Relaxation rate of a facilitated spin chain with a softened constraint

In equilibrium the sites of an infinite chain independently hold 0 or 1, with probabilities 1/4 and 3/4. Site i is redrawn at rate 1 if all of {i + 2, i + 3} are 1, and at rate 1/10 otherwise. Bound the generator's gap Δ.

All bounds are rounded outwards (lower ones down, upper ones up). The percentage width comes from the printed bounds, as does the percentage after “at least”, which is rounded down.

Minus the generator is H = Σhᵢ, where hᵢ = g(1 − average over site i), and the rate g depends on the context, which is written with a dot for that site. Comparison with independent sites gives Δ ≥ 1/10.

On 2 free sites (in parentheses) between fixed ones, the nonzero blocks of H are
(00,01,10,11)000 (and 4 more with this spectrum): [[6,−3,−3,0], [−1,4,0,−3], [−1,0,4,−3], [0,−1,−1,2]]/40, eigenvalues 0, 1/10 (×2), 1/5
(00,01,10,11)011 (and 1 more with this spectrum): [[33,−30,−3,0], [−10,13,0,−3], [−1,0,31,−30], [0,−1,−10,11]]/40, eigenvalues 0, 1/10, 1, 11/10
(00,01,10,11)111: [[6,−3,−3,0], [−1,4,0,−3], [−1,0,4,−3], [0,−1,−1,2]]/4, eigenvalues 0, 1 (×2), 2

On 3 free sites, the slowest blocks of H are
(000,001,010,011,100,101,110,111)000 (and 2 more with this spectrum): [[9,−3,−3,0,−3,0,0,0], [−1,7,0,−3,0,−3,0,0], [−1,0,7,−3,0,0,−3,0], [0,−1,−1,5,0,0,0,−3], [−1,0,0,0,7,−3,−3,0], [0,−1,0,0,−1,5,0,−3], [0,0,−1,0,−1,0,5,−3], [0,0,0,−1,0,−1,−1,3]]/40, eigenvalues 0, 1/10 (×3), 1/5 (×3), 3/10
(000,001,010,011,100,101,110,111)011: [[36,−30,−3,0,−3,0,0,0], [−10,16,0,−3,0,−3,0,0], [−1,0,34,−30,0,0,−3,0], [0,−1,−10,14,0,0,0,−3], [−1,0,0,0,34,−30,−3,0], [0,−1,0,0,−10,14,0,−3], [0,0,−1,0,−1,0,32,−30], [0,0,0,−1,0,−1,−10,12]]/40, eigenvalues 0, 1/10 (×2), 1/5, 1, 11/10 (×2), …

Upper bounds. A test function Σₓe^(ikx)uₓ gives Δ ≤ f/S, its Dirichlet form over its variance, per site. Below, [w] is 1 where the string w occurs and 0 elsewhere. For u = [1110] at k = π/3, f sums probability × rate × |change|² over one direction of each move that contributes: 0(1→0)110 27/1024 × 1/40 × 1; 01(1→0)10 27/1024 × 1/40 × 1; 01(1→0)110 81/4096 × 1/40 × 1; 11(1→0)00 27/1024 × 1/40 × 1; 11(1→0)010 81/4096 × 1/40 × 1; 11(1→0)011 243/4096 × 1/4 × 1; 011(1→0)10 81/4096 × 1/40 × 1; 011(1→0)110 243/16384 × 1/40 × 1; 111(1→0)10 243/4096 × 1/40 × 3; 111(1→0)110 729/16384 × 1/40 × 4; 111(1→0)111 0.13348 × 1/4 × 1. S is the Fourier sum of the covariances at all distances, and both come from unrounded values. The best few distinct bounds from each length of string, with k the best multiple of π/2 or π/3 for each u:
u | mean | covariance at distance 0, 1, … | k | S | f | Δ ≤
[0] | 1/4 | 3/16 | 0 | 3/16 | 291/2560 | 97/160
[01] | 3/16 | 39/256, −9/256 | π | 57/256 | 0.1563 | 0.702
[11] | 9/16 | 63/256, 27/256 | 0 | 117/256 | 0.298 | 0.653
[010] | 3/64 | 183/4096, −9/4096, 27/4096 | π | 255/4096 | 681/20480 | 227/425
[110] | 9/64 | 495/4096, −81/4096, −81/4096 | π/2 | 657/4096 | 1899/20480 | 211/365
[1110] | 27/256 | 0.0943, −729/65536, −729/65536, −729/65536 | π/3 | 0.1166 | 0.06093 | 0.523
[01010] | 9/1024 | 0.00871, −0.0000772, 0.00157, −0.0000772, … | π | 0.01263 | 0.007490 | 0.594
[101010] | 27/4096 | 0.00655, −0.0000435, 0.00119, −0.0000435, … | π | 0.00957 | 0.00586 | 0.613
Optimizing u on 2, 3, 7, 9 sites (2, 4, 64, 256 parameters, 0.4 s) gives Δ ≤ 97/160, 0.419, 0.294, 0.283.

Lower bounds. Let εₘ be the least nonzero level of m consecutive terms with the worst fixed boundary. Terms more than 3 apart commute, so their products are ≥ 0, and ‖h‖ ≤ 1. Squaring the block and adding its translates, as Knabe did, then gives Δ ≥ (mεₘ − 3²)/(m − 3), which no length below makes positive. More flexibly, a semidefinite program makes Σᵢⱼhᵢhⱼ/(m − |i − j|) − γΣhᵢ/m + Y⊗1 − 1⊗Y ≥ 0 on the block, where Y acts on the excited states of m − 1 terms, within each class of strings that they connect. Over all translates Y cancels and only distant products are missing, so H² ≥ γH and Δ ≥ γ.
m | largest matrix | εₘ ≥ | that boundary | unknowns in Y | γ | seconds
4 | 16 | 1/10 | …000 | 224 | 0.0769 | 0.07
5 | 32 | 1/10 | …000 | 960 | 0.122 | 0.4
6 | 64 | 1/10 | …000 | 3968 | 0.200 | 15
7 | 128 | 0.099999 | …000 | – | not run | 0.06
8 | 256 | 0.099999 | …000 | – | not run | 0.3

What mattered at m = 5. Each version of that inequality is limited by a worst block state (uncertified), whose products at distance 0, 1, … add up to about the best γ, in units of its energy. With Y = 0 it has ≈0, 68, ≈0, 12, 20% of its energy on successive terms, whereas Y forces equal shares.
version | % of its energy in the leading contexts | products by distance | γ
Y = 0 | ·111: 69, ·011: 13, ·110: 6, ·101: 5, the rest: 7 | 0.836, 0.036, −0.319, −0.591, ≈0 | none
no products beyond distance 3 | ·111: 50, ·101: 15, ·110: 10, ·011: 10, the rest: 15 | 0.6445, 0.0234, −0.2740, −0.3047 | 0.0892
full | ·111: 48, ·110: 13, ·101: 12, ·011: 11, the rest: 16 | 0.632, 0.021, −0.229, −0.317, 0.015 | 0.122

So 0.200 ≤ Δ ≤ 0.283, a width of 29% of the upper bound. The level ε₈ ≤ 0.100001, with ≈0, ≈0, ≈0, ≈0, ≈0, 25.0, 37.5, 37.5% of its energy on successive terms (averaged over its degenerate states), lies at least 49% below Δ: the ends put it inside the bulk gap.